The ground-state spin of Ni₁₂ as a ring of 3 linked cubanes

All 12 sites are Ni²⁺ (s = 1). H = Σ J Sᵢ·Sⱼ over 21 bonds (model values, cm⁻¹):
J = 10 on 1–2, 1–3, 1–4, 2–3, 2–4, 3–4, 5–6, 5–7, 5–8, 6–7, 6–8, 7–8, 9–10, 9–11, 9–12, 10–11, 10–12, 11–12
J = 4 on 1–12, 4–5, 8–9
Without diagonalizing, which total spin from 0 to 12 has the least energy E(S)? M is the total Sᶻ.

Bounds are rounded outwards (lower ones down, upper ones up). Differences and the percentage come from the printed bounds.

Lieb–Mattis fails on the loop 1–2–3–1, with its 3 antiferromagnetic bonds. A best collinear state turns 2, 3, 5, 6, 9, 12 down and frustrates 1–4, 2–3, 5–6, 7–8, 9–12, 10–11, for an energy −192 + 2×60 = −72 and |M| = 0.

S(A) sums the spins on the sites A, and a ⊗ b → c gives the sizes of two spins and of their sum. In a coupled state Sᵢ acts as gᵢS(A) (projection theorem), with g = 1 at first. Joining A to B adds the energy K times the product S(A)·S(B), where K = Σ J gᵢgⱼ over the bonds between them:
  S₁₀ with S₁₁, 1 ⊗ 1 → 0: product (0 − 2 − 2)/2 = −2, K = 10, energy −20.
  S₉ with S₁₂, 1 ⊗ 1 → 0: product (0 − 2 − 2)/2 = −2, K = 10, energy −20.
  S₇ with S₈, 1 ⊗ 1 → 0: product (0 − 2 − 2)/2 = −2, K = 10, energy −20.
  S₅ with S₆, 1 ⊗ 1 → 0: product (0 − 2 − 2)/2 = −2, K = 10, energy −20.
  S₁ with S₂, 1 ⊗ 1 → 0: product (0 − 2 − 2)/2 = −2, K = 10, energy −20.
  S₃ with S₄, 1 ⊗ 1 → 0: product (0 − 2 − 2)/2 = −2, K = 10, energy −20.
So min E ≤ −6×20 = −120, with S = 0. A matrix-product state certifies E(0) ≤ −124.45. Any sector with a lower bound above that is out.

Split H − 10M into solvable pieces, whose minima add up to a lower bound. M′ is a piece's own M:
  4 S₁·S₁₂ is least at 1 ⊗ 1 → 0: 4×(−2) = −8; likewise S₄·S₅ and S₈·S₉
  5 S(1,2,3,4)² − 10M′ is least at spin 0: 5×0 − 10×0 = 0; likewise S(5,6,7,8)² and S(9,10,11,12)²
The pieces' fields total 10 on every site. Subtract the squares' s(s+1) terms, 120. The sum is −3×8 − 120 = −144, so at M = S, E(S) ≥ −144 + 10S. That reaches −124.45 at S ≈ 1.96, and excludes S ≥ 2.

A moment bound minimizes ⟨H⟩ requiring only ⟨O†O⟩ ≥ 0 for spin polynomials O of a given degree (at degree 3, scalars and vectors on connected sites), and that S² acts as S(S+1) in the moments used. Optimality adds two facts about a sector's lowest state: ⟨[H, Sᵢ·Sⱼ×Sₖ]⟩ = 0, and ⟨[O, [H, O]]⟩ ≥ 0 for O = Σ c Sᵢ·Sⱼ. Certified bounds on E(S) (costs are for S = 0), with a dash where one wasn't run:
S | multiplets | degree 1 (9 moments, <0.1 s) ≥ | degree 2 (176, 0.1 s) ≥ | + optimality (176, 0.2 s) ≥ | + degree 3 (628, 0.6 s) ≥ | trial ≤
0 | 4213 | −144.01 | −126.03 | −125.54 | −124.48 | −124.45
1 | 11,298 | −140.67 | −121.88 | −121.54 | −120.14 | −118.51
2 | 15,026 | −134.01 | −113.71 | – | – | –
The spins not listed are already excluded.

Degree 1 removes none; degree 2 removes S = 1. E(0) is enclosed to 0.03 cm⁻¹ (0.024% of 124.45). So the ground state has S = 0, as the collinear state suggests. The lowest level of another spin lies between −120.14 + 124.45 = 4.31 and −118.51 + 124.48 = 5.97 cm⁻¹ higher.

Uncertified, symmetrized ⟨Sᵢ·Sⱼ⟩ at S = 0 in the last relaxation (trial state in brackets), for one bond of each symmetry class: −0.04 (0.00) on 1–2, −1.73 (−1.82) on 1–4, −0.82 (−0.81) on 1–12, −1.91 (−2.00) on 2–3.